A Landau-level droplet of five spin-polarized fermions at L = 38 with inverse-square repulsion: bounds from smaller clusters

Five spin-polarized fermions in the plane are restricted to one Landau level, with orbitals of angular momentum 0, 1, 2, … and total angular momentum L = 38, which leaves 540 states. A pair of relative angular momentum m (odd) has the energy V_m = 1/m, which is 1/r² in the lowest level, scaled. Bound the least interaction energy E.

Bounds are rounded outwards (lower ones down, upper ones up), the certificate's constant down, and the first term of each S(x) up. Gaps come from the printed numbers.

The energy is Σ V_m n_m, where n_m ≥ 0 is the mean number of pairs with that m, so conditions on the n_m bound it from below. The m of the 10 pairs sum to 5/2 times the part of L that isn't in the centre of mass, so Σ m n_m ≤ 5·38/2 = 95, a mean m ≤ 19/2. The optimum, on the convex hull of V_m, is n₉ = 7.5 and n₁₁ = 2.5, with V₉ = 1/9 and V₁₁ = 1/11, so E ≥ 7.5·(1/9) + 2.5·(1/11) → 1.06.

The guiding-centre structure factor at wave number √x is a mean square. Averaged over directions, that says S(x) = 2.5 exp(x/2) + Σ n_m L_m(x) ≥ 0, with Laguerre's L_m. With the first term rounded up, that optimum has S(0.4) ≈ 3.06 + 7.5·(−0.492) + 2.5·(−0.445) ≈ −1.7. Imposing it at 19 points up to x = 5 gives 1.32, at n₅ ≈ 2.71, n₇ ≈ 4.25 and n₁₇ ≈ 3.04 (rounded afterwards). The rounded certificate is V_m ≥ 0.3273 − 0.0148 m + 0.177 L_m(0.4) for m = 1, 3, …, 37, so E ≥ 10·0.3273 − 0.0148·95 − 0.177·3.06 ≥ 1.32.

Clusters give another bound. Let e_k(M) be the least energy of k particles with angular momentum M. Any k of the five have the same energy per pair as the whole, and a mean internal M ≤ 38(k − 1)/4, so the lower convex hull of e_k over all M ≤ 38 bounds that energy. Only M near the mean are listed, but the hull also takes in the others, bounded by diagonalization or by the hull for k − 1.
k = 3, mean M ≤ 19: for M = 14 to 24, e₃ ≥ 0.5452, 0.4305, 0.4305, 0.4269, 0.3541, 0.3541, 0.3525, 0.3007, 0.3007, 0.2997, 0.2613. The hull rests on M = 18 and 21, so E ≥ (10/3)·[(2/3)·0.3541 + (1/3)·0.3007] ≥ 1.12.
k = 4, mean M ≤ 57/2: for M = 24 to 33, e₄ ≥ 1.0003, 0.9858, 0.8515, 0.8515, 0.836, 0.8281, 0.7266, 0.7266, 0.7149, 0.7078. The hull rests on M = 26 and 30, so E ≥ (10/6)·[(3/8)·0.8515 + (5/8)·0.7266] ≥ 1.28.

From above, the best single configuration, in the orbitals 0, 8, 9, 10, 11, has n₁, n₃, …, n₁₅ ≈ 0.46, 1.60, 2.37, 1.27, 0.59, 0.52, 0.53, 0.59 and, from all its unrounded n_m, E ≤ 1.96. Diagonalization gives 0.001, 1.44, 2.08, 1.67, 1.15, 0.78, 0.60, 0.57 and E ≤ 1.51.
bound | largest matrix | E ≥ | gap/1.51 | time
pairs | 1 | 1.06 | 30% | –
pairs and S(x) | 1 | 1.32 | 13% | 10 ms
k = 3 | 48 | 1.12 | 26% | 20 ms
k = 4 | 351 | 1.28 | 15% | 0.1 s

For L = 35 to 40, the best of these methods, rerun at each L, put E in [1.43, 1.61], [1.40, 1.61], [1.36, 1.57], [1.32, 1.51], [1.29, 1.51], [1.25, 1.39].